Ground state of a quantum graph with one independent loop and six Dirichlet ends

The wires are AB, BC, BD, BE, CE, CF, DG, FH, GI, GJ, HK, KL, KM, DO, EO, FO, HO, MO, MO of length 1. On each, the Hamiltonian is −d²/dx². At an end marked O, ψ = 0. At the vertices A to M, ψ is continuous and its outgoing slopes add up to zero. Bound the lowest level λ₁.

Bounds are rounded outwards (lower ones down, upper ones up), and the tabulated energies are rounded up. Gaps come from the printed bounds.

The total length is 19, and cutting AB, DG, GI, GJ or KL would isolate a part from O, so rearrangement onto an interval with one free end gives λ₁ ≥ π²/1444 ≥ 0.00683.

The torsion function w solves −w″ = 1. Its vertex values, named after the vertices, obey Σ(own − neighbour's)/ℓ = Σℓ/2, summed over a vertex's wires, of lengths ℓ:

2A − 2B = 1
−A + 4B − C − D − E = 2
−2B + 6C − 2E − 2F = 3
−2B + 6D − 2G = 3
−2B − 2C + 6E = 3
−2C + 6F − 2H = 3
−2D + 6G − 2I − 2J = 3
−2F + 6H − 2K = 3
−2G + 2I = 1
−2G + 2J = 1
−2H + 6K − 2L − 2M = 3
−2K + 2L = 1
−2K + 6M = 3

So (A, B, C, D, E, F, G, H, I, J, K, L, M) = (1058, 960, 825, 872, 693, 528, 1362, 465, 1460, 1460, 573, 671, 289)/196.

wire | ℓ | w, with x from the first end | maximum | ∫w | ∫w²
AB | 1 | 529/98 − x²/2 | 5.398 at A | 5.231 | 27.39
BC | 1 | 240/49 − 37x/196 − x²/2 | 240/49 at B | 4.637 | 21.54
BD | 1 | 240/49 + 5x/98 − x²/2 | 4.899 at x = 5/98 | 4.757 | 22.65
BE | 1 | 240/49 − 169x/196 − x²/2 | 240/49 at B | 4.300 | 18.65
CE | 1 | 825/196 − 17x/98 − x²/2 | 4.209 at C | 3.956 | 15.69
CF | 1 | 825/196 − 199x/196 − x²/2 | 4.209 at C | 3.535 | 12.69
DG | 1 | 218/49 + 3x − x²/2 | 6.949 at G | 5.782 | 33.96
FH | 1 | 132/49 + 5x/28 − x²/2 | 2.710 at x = 5/28 | 2.616 | 6.86
GI | 1 | 681/98 + x − x²/2 | 365/49 at I | 7.282 | 53.05
GJ | 1 | 681/98 + x − x²/2 | 365/49 at J | 7.282 | 53.05
HK | 1 | 465/196 + 103x/98 − x²/2 | 2.923 at K | 2.731 | 7.49
KL | 1 | 573/196 + x − x²/2 | 3.423 at L | 3.257 | 10.63
KM | 1 | 573/196 − 93x/98 − x²/2 | 2.923 at K | 2.282 | 5.39
DO | 1 | 218/49 − 387x/98 − x²/2 | 218/49 at D | 2.308 | 6.98
EO | 1 | 99/28 − 85x/28 − x²/2 | 99/28 at E | 1.851 | 4.47
FO | 1 | 132/49 − 215x/98 − x²/2 | 132/49 at F | 1.430 | 2.65
HO | 1 | 465/196 − 367x/196 − x²/2 | 2.372 at H | 1.270 | 2.08
MO | 1 | 289/196 − 191x/196 − x²/2 | 1.474 at M | 0.821 | 0.86
MO | 1 | 289/196 − 191x/196 − x²/2 | 1.474 at M | 0.821 | 0.86

For a positive function, the least value of −w″/w is a lower bound (Barta), so λ₁ ≥ 1/max w ≥ 0.1342. As a trial state, w gives λ₁ ≤ ∫w/∫w² ≈ 66.15/306.9, at most 0.2156.

Grounding one more vertex (ψ = 0 there) gives a lowest level of at most λ₂. The new torsion function peaks at 139/22 for A, 5 for B, 80/13 for C, 3.290 for D, 6.294 for E, 7 for F, 3.907 for G, 7.288 for H, 4.396 for I, 4.396 for J, 7.373 for K, 7.410 for L and 7.425 for M. With D grounded it has A = 76/25, B = 127/50, C = 283/100, E = 229/100, F = 54/25, G = 5/2, H = 43/20, I = 3, J = 3, K = 279/100, L = 329/100, M = 143/100 and peaks at L, so Barta gives λ₂ ≥ 0.303.

With more digits, the energy of w is 66.1497/306.914 ≈ 0.21553, and its variance is 19/306.914 − 0.21553² ≈ 0.01545. Temple's bound is 0.21553 − 0.01545/(0.303 − 0.21553), so λ₁ ≥ 0.0388, no better than Barta's 0.1342. Each further step solves −v″ = w and replaces w by v. The table gives its energy and variance, and Temple's bound both with λ₂ ≥ 0.303 and with λ₂ ≥ 0.403, which an exact count of levels proves.

step | upper | variance | lower, with 0.303 | with 0.403 | smaller gap/upper | time so far
1 | 0.2156 | 0.01545 | 0.0388 | 0.1331 | 38% | <1 ms
2 | 0.19038 | 0.001465 | 0.1773 | 0.1834 | 3.7% | 3 ms
3 | 0.18529 | 0.000294 | 0.1827 | 0.1839 | 0.75% | 5 ms
4 | 0.1842501 | 5.91×10⁻⁵ | 0.18375 | 0.18397 | 0.15% | 10 ms

With the bound on λ₂ at 2.19 times the last energy, this converges slowly. On a wire of length ℓ, a solution of energy k² is fixed by its end values, which allows an exact count. The number of levels below k² is Σ⌊kℓ/π⌋ plus the number of negative Gaussian pivots of the vertex matrix with diagonal Σ cot kℓ and off-diagonals −1/sin kℓ.

Here every kℓ is below π, so only the pivots count.

k | pivots, A to M | count
0.4289 | 2.19, 6.10, 5.61, 5.45, 3.19, 4.75, 5.31, 5.33, 1.09, 0.0058, 3.61, 0.583, 0.545 | 0
0.429 | 2.19, 6.10, 5.61, 5.45, 3.19, 4.75, 5.31, 5.33, 1.09, 0.0051, 3.37, 0.470, −1.43 | 1

The count alone gives 0.183955 ≤ λ₁ ≤ 0.184041. The iteration's best lower bound is sharper, so in all 0.18397 ≤ λ₁ ≤ 0.184041.